Lehmann's and Ritz's bounds from two functions for a particle on the 3-sphere

(a) A particle on the unit 3-sphere has H = −∇² + V with V = (1/4) cos θ + cos²θ + (1/2) cos³θ (ħ²/2m = 1), where θ is the angle from a pole. E₀ < E₁ < … are its levels among functions of θ alone. Enclose E₀ and E₁ with 2 × 2 matrices.
(b) As in (a), with V = (1/4) cos θ + cos²θ + cos³θ.
(c) As in (a), with V = (1/4) cos θ + cos²θ + 2 cos³θ.

Bounds, including those on roots, are rounded outwards (lower ones down, upper ones up). Percentage gaps come from the rounded numbers as printed.

(a) Here ∇²ψ = ψ″ + 2ψ′ cot θ, with weight sin²θ. With c = cos θ ∈ [−1, 1], V = c³/2 + c² + c/4.

Without V, level n is n(n + 2). Since
  V + 1/8 = c³/2 + c² + c/4 + 1/8 = (1/8)(c + 1)² + c²(c/2 + 7/8) ≥ 0
min–max gives E₂ ≥ 8 − 1/8 = 63/8.

Put K = H − 63/8, and take χ₁ = 1 and χ₂ = c. Then Kχ₁ = c³/2 + c² + c/4 − 63/8 and Kχ₂ = c⁴/2 + c³ + c²/4 − 39c/8. Averaging over the normalized measure, ⟨cⁿ⁺²⟩/⟨cⁿ⟩ = (n + 1)/(n + 4) and odd moments vanish, so ⟨c²⟩ = 1/4, ⟨c⁴⟩ = 1/8, ⟨c⁶⟩ = 5/64 and ⟨c⁸⟩ = 7/128. Then
  A₁₁ = (χ₁, Kχ₁) = ⟨c³/2 + c² + c/4 − 63/8⟩ = 1/4 − 63/8 = −61/8
  A₁₂ = (χ₁, Kχ₂) = ⟨c⁴/2 + c³ + c²/4 − 39c/8⟩ = 1/16 + 1/16 = 1/8
  A₂₂ = (χ₂, Kχ₂) = ⟨c⁵/2 + c⁴ + c³/4 − 39c²/8⟩ = 1/8 − 39/32 = −35/32
  B₁₁ = (Kχ₁, Kχ₁) = ⟨c⁶/4 + c⁵ + 5c⁴/4 − 59c³/8 − 251c²/16 − 63c/16 + 3969/64⟩ = 5/256 + 5/32 − 251/64 + 3969/64 = 14917/256
  B₁₂ = (Kχ₁, Kχ₂) = ⟨c⁷/4 + c⁶ + 5c⁵/4 − 47c⁴/8 − 203c³/16 − 51c²/16 + 2457c/64⟩ = 5/64 − 47/64 − 51/64 = −93/64
  B₂₂ = (Kχ₂, Kχ₂) = ⟨c⁸/4 + c⁷ + 5c⁶/4 − 35c⁵/8 − 155c⁴/16 − 39c³/16 + 1521c²/64⟩ = 7/512 + 25/256 − 155/128 + 1521/256 = 2479/512
and the overlaps are S = [[1, 0], [0, 1/4]]. A is negative definite, with determinant 2131/256.

Write E = 63/8 − s. Ritz's det(A + sS) = 0 is 64s² − 768s + 2131 = 0, with roots of at least 7.6441 and 4.3558. Lehmann's det(B + sA) = 0 is 1091072s² − 13144912s + 36702475 = 0, with roots of at most 7.6511 and 4.3967. The latter is Ritz's method for 1/K on the vectors Kχ, and gives lower bounds on E₀ and E₁, since K has no third negative level.

So 0.2239 ≤ E₀ ≤ 0.2309 and 3.4783 ≤ E₁ ≤ 3.5192, gaps of 0.21% and 1.3% of the numerical spacing. The uncertified numerical values are 0.22463 and 3.49273.

(b) With c = cos θ ∈ [−1, 1], V = c³ + c² + c/4.

Without V, level n is n(n + 2). Since
  V + 1/4 = c³ + c² + c/4 + 1/4 = (c + 1)(c² + 1/4) ≥ 0
min–max gives E₂ ≥ 8 − 1/4 = 31/4.

Put K = H − 31/4, and take χ₁ = 1 and χ₂ = c. Then Kχ₁ = c³ + c² + c/4 − 31/4 and Kχ₂ = c⁴ + c³ + c²/4 − 19c/4. Averaging over the normalized measure, ⟨cⁿ⁺²⟩/⟨cⁿ⟩ = (n + 1)/(n + 4) and odd moments vanish, so ⟨c²⟩ = 1/4, ⟨c⁴⟩ = 1/8, ⟨c⁶⟩ = 5/64 and ⟨c⁸⟩ = 7/128. Then
  A₁₁ = (χ₁, Kχ₁) = ⟨c³ + c² + c/4 − 31/4⟩ = 1/4 − 31/4 = −15/2
  A₁₂ = (χ₁, Kχ₂) = ⟨c⁴ + c³ + c²/4 − 19c/4⟩ = 1/8 + 1/16 = 3/16
  A₂₂ = (χ₂, Kχ₂) = ⟨c⁵ + c⁴ + c³/4 − 19c²/4⟩ = 1/8 − 19/16 = −17/16
  B₁₁ = (Kχ₁, Kχ₁) = ⟨c⁶ + 2c⁵ + 3c⁴/2 − 15c³ − 247c²/16 − 31c/8 + 961/16⟩ = 5/64 + 3/16 − 247/64 + 961/16 = 1807/32
  B₁₂ = (Kχ₁, Kχ₂) = ⟨c⁷ + 2c⁶ + 3c⁵/2 − 12c⁴ − 199c³/16 − 25c²/8 + 589c/16⟩ = 5/32 − 3/2 − 25/32 = −17/8
  B₂₂ = (Kχ₂, Kχ₂) = ⟨c⁸ + 2c⁷ + 3c⁶/2 − 9c⁵ − 151c⁴/16 − 19c³/8 + 361c²/16⟩ = 7/128 + 15/128 − 151/128 + 361/64 = 593/128
and the overlaps are S = [[1, 0], [0, 1/4]]. A is negative definite, with determinant 2031/256.

Write E = 31/4 − s. Ritz's det(A + sS) = 0 is 64s² − 752s + 2031 = 0, with roots of at least 7.5427 and 4.2072. Lehmann's det(B + sA) = 0 is 32496s² − 384808s + 1053055 = 0, with roots of at most 7.549 and 4.2928.

So 0.2010 ≤ E₀ ≤ 0.2073 and 3.4572 ≤ E₁ ≤ 3.5428, gaps of 0.19% and 2.6% of the numerical spacing. The uncertified numerical values are 0.20232 and 3.48380.

(c) With c = cos θ ∈ [−1, 1], V = 2c³ + c² + c/4.

Without V, level n is n(n + 2). Since
  V + 5/4 = 2c³ + c² + c/4 + 5/4 = (c + 1)[2(c − 1/4)² + 9/8] ≥ 0
min–max gives E₂ ≥ 8 − 5/4 = 27/4.

Put K = H − 27/4, and take χ₁ = 1 and χ₂ = c. Then Kχ₁ = 2c³ + c² + c/4 − 27/4 and Kχ₂ = 2c⁴ + c³ + c²/4 − 15c/4. Averaging over the normalized measure, ⟨cⁿ⁺²⟩/⟨cⁿ⟩ = (n + 1)/(n + 4) and odd moments vanish, so ⟨c²⟩ = 1/4, ⟨c⁴⟩ = 1/8, ⟨c⁶⟩ = 5/64 and ⟨c⁸⟩ = 7/128. Then
  A₁₁ = (χ₁, Kχ₁) = ⟨2c³ + c² + c/4 − 27/4⟩ = 1/4 − 27/4 = −13/2
  A₁₂ = (χ₁, Kχ₂) = ⟨2c⁴ + c³ + c²/4 − 15c/4⟩ = 1/4 + 1/16 = 5/16
  A₂₂ = (χ₂, Kχ₂) = ⟨2c⁵ + c⁴ + c³/4 − 15c²/4⟩ = 1/8 − 15/16 = −13/16
  B₁₁ = (Kχ₁, Kχ₁) = ⟨4c⁶ + 4c⁵ + 2c⁴ − 53c³/2 − 215c²/16 − 27c/8 + 729/16⟩ = 5/16 + 1/4 − 215/64 + 729/16 = 2737/64
  B₁₂ = (Kχ₁, Kχ₂) = ⟨4c⁷ + 4c⁶ + 2c⁵ − 41c⁴/2 − 167c³/16 − 21c²/8 + 405c/16⟩ = 5/16 − 41/16 − 21/32 = −93/32
  B₂₂ = (Kχ₂, Kχ₂) = ⟨4c⁸ + 4c⁷ + 2c⁶ − 29c⁵/2 − 119c⁴/16 − 15c³/8 + 225c²/16⟩ = 7/32 + 5/32 − 119/128 + 225/64 = 379/128
and the overlaps are S = [[1, 0], [0, 1/4]]. A is negative definite, with determinant 1327/256.

Write E = 27/4 − s. Ritz's det(A + sS) = 0 is 64s² − 624s + 1327 = 0, with roots of at least 6.616 and 3.1339. Lehmann's det(B + sA) = 0 is 42464s² − 427432s + 968131 = 0, with roots of at most 6.6238 and 3.442.

So 0.1262 ≤ E₀ ≤ 0.1340 and 3.3080 ≤ E₁ ≤ 3.6161, gaps of 0.23% and 9.3% of the numerical spacing. The uncertified numerical values are 0.13049 and 3.45025.